6 particles with the inverse-cube repulsion 1/r³ in a periodic 2D cell

6 identical classical particles lie in a periodic cell of area 6, which is a √3 : 2 rectangle. They and their images interact by v(r) = 1/r³. Enclose e₀, the least value of the energy per particle e.

Bounds, including those on the frustration, are rounded outwards (lower ones down, upper ones up). Gaps come from the printed bounds.

The edges are 2.28, 2.632, and the wave exp(2πik·x) with indices (n₁ n₂) has k² = q/20.785, where q = 4n₁² + 3n₂². Take Ewald's split v = s + w with s = ∫ exp(−τr²) τ^(1/2) dτ/Γ(3/2) over τ > π, and let a hat denote the Fourier transform. Then e = b + ½ Σ s(r) + ½ Σ m ŵ(k). The first sum is over a particle's partners and images, averaged over particles, and the second over k ≠ 0, with m = |Σ exp(2πik·x)|²/36. The constant is b = [ŵ(0) − w(0)]/2 = 4.1888. Both sums are nonnegative, so e₀ ≥ 4.188.

A Bravais lattice fits if its reciprocal basis has integer indices with determinant ±6. The best found are:
basis | q | first three r (partners) | ½ Σ s | ½ Σ m ŵ | e, at most
(2 1) (0 3) | 19, 27 | 0.956 (2), 1.14 (2), 1.161 (2) | 0.196 | 0.123 | 4.508
(2 0) (1 3) | 16, 31 | 0.877 (2), 1.221 (4), 1.741 (4) | 0.300 | 0.174 | 4.663
(1 2) (2 −2) | 16, 28 | 0.877 (2), 1.161 (2), 1.316 (2) | 0.3023 | 0.1751 | 4.667
(2 0) (0 3) | 16, 27 | 0.877 (2), 1.14 (2), 1.438 (4) | 0.305 | 0.176 | 4.670
None of 304 numerical descents beats the first.

Following Delsarte and Yudin, move a function g(x) = Σ g_k cos(2πk·x)/6 from the first sum to the second. Both stay nonnegative if g lies below s summed over images and g_k ≥ −ŵ(k), and the bound rises by [g₀ − g(0)]/2. Linear programs find g, and Taylor bounds on boxes prove the inequality. Gaps are relative to the 0.319 between b and the upper bound. Unused waves have g_k = 0, so their ½ Σ m ŵ is dropped, which is listed for the best trial on the same scale. The relaxed (dual) optimum can give an unused wave an impossible m ≤ −0.002, and the first with k² < 5.5 is named.
q up to | waves | lower bound | gap | dropped | violated | seconds
4 | 4 | 4.230 | 87% | 39% | m(1 1) = −0.33 | 0.1
12 | 10 | 4.350 | 50% | 39% | m(2 0) = −0.33 | 0.2
19 | 20 | 4.441 | 21% | 11% | m(3 1) = −0.13 | 0.1
43 | 40 | 4.488 | 6.3% | under 0.1% | m(3 2) = −0.20 | 0.1
67 | 64 | 4.492 | 5.0% | under 0.1% | m(0 5) = −0.011 | 0.2
103 | 92 | 4.493 | 4.7% | under 0.1% | – | 0.1
So 4.493 ≤ e₀ ≤ 4.508.

Some waves of the best certificate, with m averaged over those related by symmetry (uncertified; 0 means zero within the solvers' tolerance):
indices | number | q | k | ŵ | ŵ + g_k | m, relaxed | m, trial
(0 1) | 2 | 3 | 0.380 | 2.87 | 3.13 | 0 | 0
(1 0) | 2 | 4 | 0.439 | 2.16 | 2.36 | 0 | 0
(1 1) | 4 | 7 | 0.580 | 1.02 | 0.994 | 0 | 0
(0 2) | 2 | 12 | 0.760 | 0.344 | 0.141 | 0 | 0
(1 2) | 4 | 16 | 0.877 | 0.154 | 0 | 0.018 | 0
(2 0) | 2 | 16 | 0.877 | 0.154 | 0 | 0.019 | 0
(2 1) | 4 | 19 | 0.956 | 0.0866 | 0 | 0.42 | 0.50
(0 3) | 2 | 27 | 1.140 | 0.0198 | 0 | 0.95 | 1
(2 2) | 4 | 28 | 1.161 | 0.0165 | 0 | 0.61 | 0.50
(1 3) | 4 | 31 | 1.221 | 0.00968 | 0.0073 | 0 | 0
(3 0) | 2 | 36 | 1.316 | 0.00403 | 0 | 0.012 | 0
Over all waves, and from unrounded values, the trial's ½ Σ (ŵ + g_k) m is under 1% of the gap, and its pairs' s − g is the rest.

The infinite triangular crystal has e = 4.4464. This cell provably frustrates it, by between 0.046 and 0.062 per particle.